A one-dimensional mixture of two Bose gases and one Fermi gas with contact repulsion

Spinless particles fill an infinite line, with ħ = 1, total density 1 and pair potentials λc δ(x − x′). We bound the ground-state energy per particle, E, at λ = 0.02, 0.2, 0.5 and 5.

Species | Density | Mass | c with A | c with B | c with C
A (boson) | 0.3 | 1 | 5 | 1 | 3
B (boson) | 0.5 | 1.25 | 1 | 2 | 1
C (fermion) | 0.2 | 1.25 | 3 | 1 | –

Bounds on E and e(γ) are rounded outwards (lower ones down, upper ones up). Gaps come from the printed numbers.

A Lieb–Liniger gas of density n, inverse mass μ and coupling g has the energy density μn³e(γ)/2, with γ = g/(μn). Here e rises from γ at weak coupling to π²/3, and is enclosed from its integral equation, at the unrounded γ. The lowest state of any symmetry is bosonic, so this is a lower bound for any set of species that share μ and g. Split H into such pieces, where the μ's of those that hold a species add to at most its 1/mass, and the g's of those that hold a pair to at most its λc. The pieces' energies add to a lower bound. Like fermions never meet, so their coupling counts as ∞.

λ | Piece | n | μ | g | γ | e(γ) ≥ | Energy
0.02 | ABC | 1 | 0.072 | 0.02 | 0.278 | 0.22061 | 0.007942
0.02 | AC | 0.5 | 0.06 | 0.04 | 1.33 | 0.79234 | 0.002971
0.02 | A | 0.3 | 0.868 | 0.04 | 0.154 | 0.12958 | 0.001518
0.02 | B | 0.5 | 0.728 | 0.02 | 0.0549 | 0.049675 | 0.002260
0.02 | C | 0.2 | 0.668 | ∞ | ∞ | 3.2898 | 0.008790
So E ≥ 0.02348.
0.2 | ABC | 1 | 0.36 | 0.2 | 0.556 | 0.3995 | 0.07191
0.2 | AC | 0.5 | 0.37 | 0.4 | 2.16 | 1.105 | 0.02555
0.2 | A | 0.3 | 0.27 | 0.4 | 4.94 | 1.758 | 0.00641
0.2 | B | 0.5 | 0.44 | 0.2 | 0.909 | 0.5938 | 0.01633
0.2 | C | 0.2 | 0.07 | ∞ | ∞ | 3.289 | 0.00092
So E ≥ 0.1211.
0.5 | ABC | 1 | 0.42 | 0.5 | 1.19 | 0.7290 | 0.1531
0.5 | AC | 0.5 | 0.375 | 1 | 5.33 | 1.822 | 0.0427
0.5 | A | 0.3 | 0.205 | 1 | 16.3 | 2.617 | 0.0072
0.5 | B | 0.5 | 0.38 | 0.5 | 2.63 | 1.250 | 0.0297
0.5 | C | 0.2 | 0.005 | ∞ | ∞ | 3.289 | 0.0001
So E ≥ 0.232.
5 | ABC | 1 | 0.8 | 5 | 6.25 | 1.951 | 0.7804
5 | A | 0.3 | 0.2 | 20 | 333 | 3.250 | 0.0088
So E ≥ 0.789. Unused coupling: AC 10, BB 5.

From above, a group of species shares one Lieb–Liniger wavefunction, with μ averaged over its particles and g over its pairs. Groups that overlap are independent, and add the mean field λc n n′ for each two of their species. Separate domains divide the line; n is then the density inside one, and its energy is weighted by its share.

λ | Group | Domain (share) | n | μ | g | γ | e(γ) ≤ | Energy
0.02 | A | 1 (1) | 0.3 | 1 | 0.1 | 0.333 | 0.2589 | 0.003495
0.02 | B | 1 (1) | 0.5 | 0.8 | 0.04 | 0.100 | 0.08724 | 0.004362
0.02 | C | 1 (1) | 0.2 | 0.8 | ∞ | ∞ | 3.290 | 0.010528
Mean field adds 0.008600, so E ≤ 0.02699.
0.2 | A | 1 (1) | 0.3 | 1 | 1 | 3.33 | 1.436 | 0.01939
0.2 | B | 1 (1) | 0.5 | 0.8 | 0.4 | 1.00 | 0.6393 | 0.03197
0.2 | C | 1 (1) | 0.2 | 0.8 | ∞ | ∞ | 3.290 | 0.01053
Mean field adds 0.08600, so E ≤ 0.1479.
0.5 | A | 1 (1) | 0.3 | 1 | 2.5 | 8.33 | 2.178 | 0.0294
0.5 | B | 1 (1) | 0.5 | 0.8 | 1 | 2.50 | 1.212 | 0.0606
0.5 | C | 1 (1) | 0.2 | 0.8 | ∞ | ∞ | 3.290 | 0.0105
Mean field adds 0.2150, so E ≤ 0.316.
5 | AB | 1 (0.78) | 40/39 | 0.875 | 625/64 | 10.9 | 2.3696 | 0.8724
5 | C | 2 (0.22) | 10/11 | 0.8 | ∞ | ∞ | 3.2899 | 0.2175
So E ≤ 1.090.

Method | λ = 0.02 | λ = 0.2 | λ = 0.5 | λ = 5
E ≥, pieces of one species (0.02 s per λ) | 0.01838 | 0.0618 | 0.100 | 0.194
E ≥, pieces of up to two species (0.05 s) | 0.02325 | 0.1169 | 0.217 | 0.555
E ≥, pieces of up to three species (0.06 s) | 0.02348 | 0.1211 | 0.232 | 0.789
E ≤, all independent | 0.02699 | 0.1479 | 0.316 | 2.345
E ≤, one group | 1.41465 | 1.4147 | 1.415 | 1.415
E ≤, all apart | 0.07276 | 0.2906 | 0.496 | 1.162
E ≤, best grouping | 0.02699 | 0.1479 | 0.316 | 1.090
best gap/upper bound | 13% | 18% | 27% | 28%